Exactly solvable pieces for the spin-1/2 Heisenberg model on a bond-depleted body-centred cubic lattice, J = (1, 1, 1, 2/3)

Spins 1/2 sit on an infinite body-centred cubic lattice with 1/5 of its bonds removed. Its 3D cell has five sites (A1 to A4, B), and A2(−1,0,0) is A2 shifted by (−1,0,0) cells. Each cell's 16 bonds form four symmetry classes:
class 1, J₁ = 1: A1–A2, A1–A2(−1,0,0), A3–A4, A3–A4(−1,0,0) (making chains)
class 2, J₂ = 1: A1–A3(−1,0,1), A1–A4(−1,−1,1), A2–A3(−1,0,0), A2–A4(−1,−1,0) (making squares)
class 3, J₃ = 1: A1–A3(0,0,1), A1–A4(0,−1,1), A2–A3, A2–A4(0,−1,0) (making squares)
class 4, J₄ = 2/3: A1–B(0,−1,0), A2–B, A3–B(−1,0,−1), A4–B (making four-arm stars)
H = Σ J Sᵢ·Sⱼ counts each bond once, with ħ = 1. Bound the ground-state energy per site, e.

Decimal bounds are rounded outwards (lower ones down, upper ones up). Gaps and percentages come from the printed numbers.

Let cₖ be the mean of ⟨S·S⟩ over class k. The classes have 4/5, 4/5, 4/5 and 4/5 bonds per site, so e = (4/5)c₁ + (4/5)c₂ + (4/5)c₃ + (8/15)c₄. An operator inequality on a small piece, averaged over its symmetry copies, constrains c₁, c₂, c₃ and c₄ in any state. Minimizing e under such constraints gives a lower bound. A piece's sites are numbered as listed, and a sum of spins shares its letter with its quantum number.

Single bonds allow −3/4 ≤ c₁, c₂, c₃, c₄ ≤ 1/4, so e ≥ −11/5, with the optimum c = (−3/4, −3/4, −3/4, −3/4).

Stars.
(a) On the four-arm star {B, A2, A4, A1(0,1,0), A3(1,0,1)}, K = S₂+S₃+S₄+S₅ and T = S₁+K give S₁·K = (1/2)T(T+1) − (1/2)K(K+1) − 3/8, with minimum −3/2 at (K, T) = (2, 3/2) (next −1 at (1, 1/2), then 0 at (0, 1/2)). Its four bonds of class 4 give 4c₄ ≥ −3/2, which the last optimum's −3 violates.
(b) On the seven-arm star {A1, A2, A2(−1,0,0), A3(0,0,1), B(0,−1,0), A3(−1,0,1), A4(0,−1,1), A4(−1,−1,1)}, K = S₂+…+S₈ and T = S₁+K give S₁·K = (1/2)T(T+1) − (1/2)K(K+1) − 3/8, with minimum −9/4 at (K, T) = (7/2, 3) (next −7/4 at (5/2, 2), then −5/4 at (3/2, 1)). Its bonds 1–2, 1–3 (class 1), 1–6, 1–8 (class 2), 1–4, 1–7 (class 3) and 1–5 (class 4) give 2c₁ + 2c₂ + 2c₃ + c₄ ≥ −9/4, which the last optimum's −21/4 violates.
By (a) and (b), e = (1/30)(4c₄) + (2/5)(2c₁ + 2c₂ + 2c₃ + c₄) ≥ −1/20 − 9/10 = −19/20, now at c = (−1/4, −7/16, −1/4, −3/8).

Complete multipartite pieces.
(c) On the square {A1, A2(0,0,1), A3(−1,0,1), A4(−1,−1,1)} (opposite corners first), K = S₁+S₂, L = S₃+S₄ and T = K+L give K·L = (1/2)T(T+1) − (1/2)L(L+1) − (1/2)K(K+1), with minimum −2 at (K, L, T) = (1, 1, 0) (next −1 at (1, 1, 1)). Its four bonds of class 2 give 4c₂ ≥ −2, which the last optimum's −7/4 satisfies.
They gain nothing, as c = (−1/4, −7/16, −1/4, −3/8) still satisfies all 8 inequalities kept for these pieces. The others aren't listed here.

Trial states give upper bounds.
Put A2 and A4 down and A1, A3 and B up, reversing with each step along the second or third axis. Then 4 of 4, 4 of 4, 4 of 4 and 4 of 4 bonds are antiparallel, so c = (−1/4, −1/4, −1/4, −1/4) and e ≤ −11/15 < −0.7333.
On each antiparallel bond, with i up and j down, now apply exp(−2iθ SˣᵢSʸⱼ), and write s = sin θ, u = cos θ. These gates commute, and a partner of spin S shortens a site's mean spin by u^(2S). Summing 2S over a site's partners gives m = 7 (A1, A2, A3, A4) and 4 (B). With g = uᵐ⁻¹, a gated bond's ⟨S·S⟩ is multiplied by gᵢgⱼ + s(gᵢ + gⱼ):
  c₁ = −(1/4)u¹² − (1/2)su⁶
  c₂ = −(1/4)u¹² − (1/2)su⁶
  c₃ = −(1/4)u¹² − (1/2)su⁶
  c₄ = −(1/4)u⁹ − (1/4)su³ − (1/4)su⁶
At s = 0.16, c ≈ (−0.2880, −0.2880, −0.2880, −0.2979) and e ≤ −0.8500.

Each row keeps the pieces above it, except in the last column. Gaps run from the exact fractions above to the −0.8500 of the gated state, relative to its magnitude.
pieces added | inequalities kept for these pieces (the strongest for each left side) | e ≥ | gap | e ≥ from these and single bonds
single bonds | 8 | −2.2000 | 159% | −2.2000
stars | 37 | −0.9500 | 12% | −0.9500
complete multipartite pieces | 8 | −0.9500 | 12% | −1.3334
The last column also rests on:
  c₁ + c₃ + 2c₄ ≥ −2, from equal weights on the square {A1, A4(0,−1,0), A2, B(0,−1,0)} (opposite corners first)
  2c₁ + 2c₂ + 2c₃ ≥ −5/2, from equal weights on the complete bipartite graph of 2 + 3 sites {A1, A1(1,0,0), A2, A3(0,0,1), A4(0,−1,1)}
  for complete multipartite pieces, e = (1/15)(4c₂) + (4/15)(c₁ + c₃ + 2c₄) + (4/15)(2c₁ + 2c₂ + 2c₃) ≥ −2/15 − 8/15 − 2/3 = −4/3
Of the inequalities kept in all rows together, 40 aren't printed above, as no bound in the table needs them.

So −0.9500 ≤ e ≤ −0.8500. The gated state leaves slack 0.3084 in (a) and 0.2241 in (b). Multiplied by 1/30 and 2/5, that is 10% and 90% of the gap of 0.1000. With e ≤ −0.8500, single bonds and the lettered inequalities force c₂ ≥ −0.500; c₄ ≥ −0.375.

Varying J₃ alone also uses:
  2c₂ + 2c₃ ≥ −3/2, from equal weights on the four-arm star {A1, A3(0,0,1), A3(−1,0,1), A4(0,−1,1), A4(−1,−1,1)}
  2c₁ + 2c₃ + c₄ ≥ −7/4, from equal weights on the five-arm star {A1, A2, A2(−1,0,0), A3(0,0,1), B(0,−1,0), A4(0,−1,1)}
  2c₁ + 2c₂ + c₄ ≥ −7/4, from equal weights on the five-arm star {A1, A2, A2(−1,0,0), B(0,−1,0), A3(−1,0,1), A4(−1,−1,1)}
  2c₂ + 2c₃ + c₄ ≥ −7/4, from equal weights on the five-arm star {A1, A3(0,0,1), B(0,−1,0), A3(−1,0,1), A4(0,−1,1), A4(−1,−1,1)}
The bound is then a broken line:
J₃ | optimal c | e ≥
0 to 1 | (−1/4, −7/16, −1/4, −3/8) | −3/4 − (1/5)J₃
1 to 4/3 | (−1/4, −1/4, −7/16, −3/8) | −3/5 − (7/20)J₃
4/3 to 2 | (−1/4, −1/4, −1/2, −1/4) | −8/15 − (2/5)J₃